Local energies of the spin-½ XYZ chain

Each site n ∈ ℤ has a spin Sₙ of length ½ (ħ = 1), and

H = Σₙ [−SˣₙSˣₙ₊₁ − 0.5 SʸₙSʸₙ₊₁ + 0.5 SᶻₙSᶻₙ₊₁].

Bound the ground-state energy per site, e, by Barta's inequality with Jastrow functions.

Bounds are rounded outwards (lower ones down, upper ones and ⟨H⟩ up), but a fraction's decimal after ≈ is rounded to the nearest. Gaps come from the printed bounds.

No off-diagonal element in the z basis is positive. The ground state is then nonnegative, so for any ψ > 0, e is an average of the local energy Hψ/ψ per site over configurations, and at least its minimum.

For ψ = 1 the local energy is 0 on the repeated pattern ↑, −0.5 on ↑↓, −1/3 on ↑↑↓ and −0.25 on ↑↑↑↓, and a search of all patterns finds nothing lower than −0.5.

For ψ = Πₙ u^(2 SᶻₙSᶻₙ₊₁), lowering Sᶻₙ and lowering Sᶻₙ₊₁ multiplies ψ by u^(−2Sᶻₙ₋₁ − 2Sᶻₙ₊₂); lowering Sᶻₙ and raising Sᶻₙ₊₁, by u^(−2Sᶻₙ₋₁ + 2Sᶻₙ₊₂) (with the values before the move).

pattern | local energy | at u = 7/9
↑ | 0.125 − 0.125u⁻² | −0.0816
↑↓ | −0.125 − 0.375u² | −0.3519
↑↑↓ | −7/24 − (1/24)u² | −0.3169
↑↑↑↓ | −0.25 | −0.2500
↑↑↓↓ | −0.1875u⁻² − 0.0625u² | −0.3478

Each piece of the local energy depends on at most four consecutive spins, so a configuration is a path through overlapping words, and the lowest is a cycle. The table shows a few, including the lowest from a search of them all, the pattern ↑↓, so e ≥ −19/54 ≈ −0.3519.

A matrix-product state of bond dimension 32 gives e ≤ −0.3086. Each row below optimizes one factor for every product of z components of its type and of even degree. The factors printed above were simplified, so a row of the same type can do better. A gap is the distance to −0.3086 as a fraction of |e| ≈ 0.3086.

products | factors | e ≥ | gap | some lowest patterns | ⟨H⟩ in ψ | time
pairs, distance ≤ 1 | 1 | −0.35001 | 13% | ↑↓, ↑↑↓↓ | −0.294 | 0.01 s
pairs, distance ≤ 2 | 2 | −0.342 | 11% | ↑↓, ↑↑↓↓, ↑↑↑↓↓↓ | −0.3051 | 0.01 s
pairs, distance ≤ 3 | 3 | −0.328 | 6.3% | ↑, ↑↓, ↑↑↓↓ | −0.3046 | 0.01 s
pairs, distance ≤ 4 | 4 | −0.325 | 5.3% | ↑, ↓, ↑↓ | −0.3054 | 0.02 s
pairs, distance ≤ 5 | 5 | −0.324 | 5.0% | ↑, ↓, ↑↓ | −0.3052 | 0.03 s
pairs, distance ≤ 6 | 6 | −0.324 | 5.0% | ↑↓, ↑↑↓↓, ↑↑↓↑↓↓ | not computed | 0.1 s
degree ≤ 4, distance ≤ 5 | 15 | −0.3167 | 2.6% | ↑↓, ↑↑↓↓, ↑↑↑↑↓ | −0.30769 | 0.1 s
degree ≤ 4, distance ≤ 6 | 26 | −0.3155 | 2.2% | ↑↓, ↑↑↓↓, ↑↑↑↑↓ | not computed | 0.5 s

So local energies and that state give −0.3155 ≤ e ≤ −0.3086. The lower bound comes from the optimized factors of the row “degree ≤ 4, distance ≤ 6”, by a separate certificate that is not printed. For comparison, locally translation-invariant density matrices on seven spins give e ≥ −0.3150 (0.5 s). Altogether, with those density matrices, −0.3150 ≤ e ≤ −0.3086.